Testing the correlations of five spins 1/2

Let Cᵢⱼ = 4⟨Sᵢ·Sⱼ⟩, with ħ = 1. Does any state have these values?
  (a) C₁₂ = 0.1, C₁₃ = −0.9, C₁₄ = 0.2, C₁₅ = −1.5, C₂₃ = −2.1, C₂₄ = −0.5, C₂₅ = −0.4, C₃₄ = −0.4, C₃₅ = −0.5, C₄₅ = −1.7
  (b) C₁₂ = 0.4, C₁₃ = −0.9, C₁₄ = −0.9, C₁₅ = −0.4, C₂₃ = 0.3, C₂₄ = 0, C₂₅ = −1.6, C₃₄ = −1.2, C₃₅ = −0.3, C₄₅ = 0
  (c) C₁₂ = −1.1, C₁₃ = −0.4, C₁₄ = 0, C₁₅ = −0.3, C₂₃ = −0.3, C₂₄ = −0.9, C₂₅ = −0.2, C₃₄ = −0.7, C₃₅ = −2.2, C₄₅ = −0.1

(a) Each lies in a pair's range, [−3, 1]. The total spin S of a group fixes Σ Sᵢ·Sⱼ over its pairs at [S(S+1) − Σ s(s+1)]/2, and two groups with largest spins a ≥ b have a scalar product of at least −b(a + 1). So sums of C have floors, which the tables test on each group of sites.

For three sites, the sum over all pairs is at least 4·(3/4 − 3·(3/4))/2, at S = 1/2. The sum from each site in turn to the rest, such as C₁₂ + C₁₃, is at least 4·(−1/2)·2.
sites | all pairs ≥ −3 | each site with the rest ≥ −4
1 2 3 | −2.9 | −0.8, −2, −3
1 2 4 | −0.2 | 0.3, −0.4, −0.3
1 2 5 | −1.8 | −1.4, −0.3, −1.9
1 3 4 | −1.1 | −0.7, −1.3, −0.2
1 3 5 | −2.9 | −2.4, −1.4, −2
1 4 5 | −3 | −1.3, −1.5, −3.2
2 3 4 | −3 | −2.6, −2.5, −0.9
2 3 5 | −3 | −2.5, −2.6, −0.9
2 4 5 | −2.6 | −0.9, −2.2, −2.1
3 4 5 | −2.6 | −0.9, −2.1, −2.2

For four sites, the sum over all pairs is at least 4·(0 − 4·(3/4))/2, at S = 0. The sum from each site in turn to the rest, such as C₁₂ + C₁₃ + C₁₄, is at least 4·(−1/2)·(5/2). The three ways of splitting them into two pairs give sums such as C₁₃ + C₁₄ + C₂₃ + C₂₄, of at least 4·(−1)·2.
sites | all pairs ≥ −6 | each site with the rest ≥ −5 | two against two ≥ −8
1 2 3 4 | −3.6 | −0.6, −2.5, −3.4, −0.7 | −3.3, −2.2, −1.7
1 2 3 5 | −5.3 | −2.3, −2.4, −3.5, −2.4 | −4.9, −4, −1.7
1 2 4 5 | −3.8 | −1.2, −0.8, −2, −3.6 | −2.2, −3.6, −1.8
1 3 4 5 | −4.8 | −2.2, −1.8, −1.9, −3.7 | −2.2, −4.5, −2.9
2 3 4 5 | −5.6 | −3, −3, −2.6, −2.6 | −1.8, −4.6, −4.8

For five sites, the sum over all pairs is at least 4·(3/4 − 5·(3/4))/2, at S = 1/2. The sum from each site in turn to the rest, such as C₁₂ + C₁₃ + C₁₄ + C₁₅, is at least 4·(−1/2)·3.
sites | all pairs ≥ −6 | each site with the rest ≥ −6
1 2 3 4 5 | −7.7 | −2.1, −2.9, −3.9, −2.4, −4.1

So no state has them: C₁₂ + C₁₃ + C₁₄ + C₁₅ + C₂₃ + C₂₄ + C₂₅ + C₃₄ + C₃₅ + C₄₅ = 0.1 − 0.9 + 0.2 − 1.5 − 2.1 − 0.5 − 0.4 − 0.4 − 0.5 − 1.7 = −7.7 is 28% beyond its floor.

(b) Each lies in a pair's range, [−3, 1].

sites | all pairs ≥ −3 | each site with the rest ≥ −4
1 2 3 | −0.2 | −0.5, 0.7, −0.6
1 2 4 | −0.5 | −0.5, 0.4, −0.9
1 2 5 | −1.6 | 0, −1.2, −2
1 3 4 | −3 | −1.8, −2.1, −2.1
1 3 5 | −1.6 | −1.3, −1.2, −0.7
1 4 5 | −1.3 | −1.3, −0.9, −0.4
2 3 4 | −0.9 | 0.3, −0.9, −1.2
2 3 5 | −1.6 | −1.3, 0, −1.9
2 4 5 | −1.6 | −1.6, 0, −1.6
3 4 5 | −1.5 | −1.5, −1.2, −0.3

sites | all pairs ≥ −6 | each site with the rest ≥ −5 | two against two ≥ −8
1 2 3 4 | −2.3 | −1.4, 0.7, −1.8, −2.1 | −1.5, −1.4, −1.7
1 2 3 5 | −2.5 | −0.9, −0.9, −0.9, −2.3 | −2.6, 0, −2.4
1 2 4 5 | −2.5 | −0.9, −1.2, −0.9, −2 | −2.9, 0, −2.1
1 3 4 5 | −3.7 | −2.2, −2.4, −2.1, −0.7 | −2.8, −2.5, −2.1
2 3 4 5 | −2.8 | −1.3, −1.2, −1.2, −1.9 | −3.1, −2.5, 0

sites | all pairs ≥ −6 | each site with the rest ≥ −6
1 2 3 4 5 | −4.6 | −1.8, −0.9, −2.1, −2.1, −2.3

All pass, which alone proves nothing. They belong to the mixture of 40% (3,4)↑₁↑₂↓₅, 30% (1,3)(2,5)↑₄ and 30% (1,4)↑₂↑₃↓₅, where (i,j) is a singlet and an arrow a fully polarized spin.

(c) Each lies in a pair's range, [−3, 1].

sites | all pairs ≥ −3 | each site with the rest ≥ −4
1 2 3 | −1.8 | −1.5, −1.4, −0.7
1 2 4 | −2 | −1.1, −2, −0.9
1 2 5 | −1.6 | −1.4, −1.3, −0.5
1 3 4 | −1.1 | −0.4, −1.1, −0.7
1 3 5 | −2.9 | −0.7, −2.6, −2.5
1 4 5 | −0.4 | −0.3, −0.1, −0.4
2 3 4 | −1.9 | −1.2, −1, −1.6
2 3 5 | −2.7 | −0.5, −2.5, −2.4
2 4 5 | −1.2 | −1.1, −1, −0.3
3 4 5 | −3 | −2.9, −0.8, −2.3

sites | all pairs ≥ −6 | each site with the rest ≥ −5 | two against two ≥ −8
1 2 3 4 | −3.4 | −1.5, −2.3, −1.4, −1.6 | −1.6, −2.1, −3.1
1 2 3 5 | −4.5 | −1.8, −1.6, −2.9, −2.7 | −1.2, −3.9, −3.9
1 2 4 5 | −2.6 | −1.4, −2.2, −1, −0.6 | −1.4, −2.4, −1.4
1 3 4 5 | −3.7 | −0.7, −3.3, −0.8, −2.6 | −3.2, −1.5, −2.7
2 3 4 5 | −4.4 | −1.4, −3.2, −1.7, −2.5 | −4, −1.3, −3.5

sites | all pairs ≥ −6 | each site with the rest ≥ −6
1 2 3 4 5 | −6.2 | −1.8, −2.5, −3.6, −1.7, −2.8

So no state has them: C₁₂ + C₁₃ + C₁₄ + C₁₅ + C₂₃ + C₂₄ + C₂₅ + C₃₄ + C₃₅ + C₄₅ = −1.1 − 0.4 − 0.3 − 0.3 − 0.9 − 0.2 − 0.7 − 2.2 − 0.1 = −6.2 is 3.3% beyond its floor.